Completing the square for LiH₃⁵⁺ as a centred triangle

Nucleus 1 (charge 3) is at (0,0,0); nuclei 2–4 (charge 1) are at height z = 0, 1.2 from the z axis, at azimuths 0°, 120° and 240°. They are held fixed. An electron in ℝ³, at distances r₁, …, r₄ from them, has H = −½Δ − 3/r₁ − 1/r₂ − 1/r₃ − 1/r₄ in atomic units. We bound its ground energy E from below by an inequality that holds point by point.

Bounds are rounded outwards (lower ones down, upper ones up). Gaps, and the percentages of them closed, come from the printed numbers.

For any real vector field F, ‖∇ψ + Fψ‖² ≥ 0 shows that E is at least the infimum of W = V + ½div F − ½|F|², V being H's potential. With unit vectors uᵢ pointing away from the nuclei, div uᵢ = 2/rᵢ. So F = 3u₁ + u₂ + u₃ + u₄ cancels V exactly, but reaches |F| = 6 far away and proves only E ≥ −18.

The point group D₃h makes the sites within {2–4} equivalent. The distances are
site | to 1 | to 2 | to 3 | to 4
1 | 0 | 1.2 | 1.2 | 1.2
2 | 1.2 | 0 | 2.08 | 2.08

Keep those cusps but let F = Σ fᵢuᵢ weaken with tᵢ = rᵢ/(rᵢ + 1.2). Then V + ½div F = Σ [(fᵢ − Zᵢ)/rᵢ + ½uᵢ·∇fᵢ], Zᵢ being the charges. Tuning the coefficients, and then searching among round ones nearby, gives
f₁ = 3 − 3.5t₁ + 2t₁² + 5.5t₁(t₂+t₃+t₄),
f₂ = 1 − 2t₂ − 5t₂² + 2t₂t₁ − 0.5t₂(t₃+t₄),
and the others by symmetry. Far away every t is 1, so Σ fᵢ = 18 + 3×(−5) = 3 and W = −4.5. At some nearer points, in floating point, with W from the two rounded columns before it:
point | all tᵢ | all fᵢ | V + ½div F | ½F² | W
midway 1–2 | 0.33 0.33 0.57 0.57 | 4.75 −0.19 −1.64 −1.64 | −3.246 | 3.046 | −6.292
midway 2–3 | 0.33 0.46 0.46 0.60 | 4.86 −0.94 −0.94 −1.88 | −2.764 | 4.437 | −7.201
1.2 beyond 2, seen from the centroid | 0.67 0.50 0.73 0.73 | 8.71 −0.95 −2.56 −2.56 | −1.561 | 4.272 | −5.833
At a nucleus W stays finite, but can depend on the direction of approach: −7.08 at 1 and −5.31 ± 1.12 at 2. The lowest value that a search finds is −7.231, at the distances 0.34, 1.2, 1.2, 1.2 from the nuclei. Points prove nothing between them, so interval arithmetic covers space, up to symmetry, with about 80000 boxes, and proves W ≥ −7.24 in all of them and beyond. Hence E ≥ −7.24.

W is concave in the coefficients, so tuning them is a convex problem. The proved floors below come from unrounded coefficients, tuned with a penalty on their size and a margin far away to spare boxes; the last column is the optimum without those, on sample points and uncertified. If ten million boxes give no proof, the penalty is raised, and the table counts only the last try. Gaps are measured from the top of −7.006 ≤ E ≤ −6.994, which 20 Sturmian shells give in 1.2 s.
terms in fᵢ | coefficients | E ≥ | gap/(−E) | boxes | time | optimum
tᵢ | 2 | −9 | 29% | 2000 | 0.1 s | −8.97
up to tᵢ² | 4 | −7.88 | 13% | 5000 | 0.2 s | −7.84
up to tᵢ⁴ | 8 | −7.24 | 3.5% | 4000000 | 4.3 s | −7.23
up to tᵢ², tᵢtⱼ | 7 | −7.067 | 1.0% | 600000 | 1.8 s | −7.064
up to tᵢ³, tᵢtⱼ | 9 | −7.045 | 0.73% | 900000 | 2.6 s | −7.044
up to tᵢ⁴, tᵢtⱼ, tᵢ²tⱼ, tᵢtⱼ² | 17 | −7.009 | 0.21% | 9000000 | 20 s | −7.007

From the optimum −7.84, two more powers of tᵢ close 72% of the gap, and the products tᵢtⱼ instead close 92%. Leaving out one product and its symmetric partners lowers the optimum −7.064 to −7.268 for t₁t₂ (1.2 apart) and −7.193 for t₂t₃ (2.08 apart).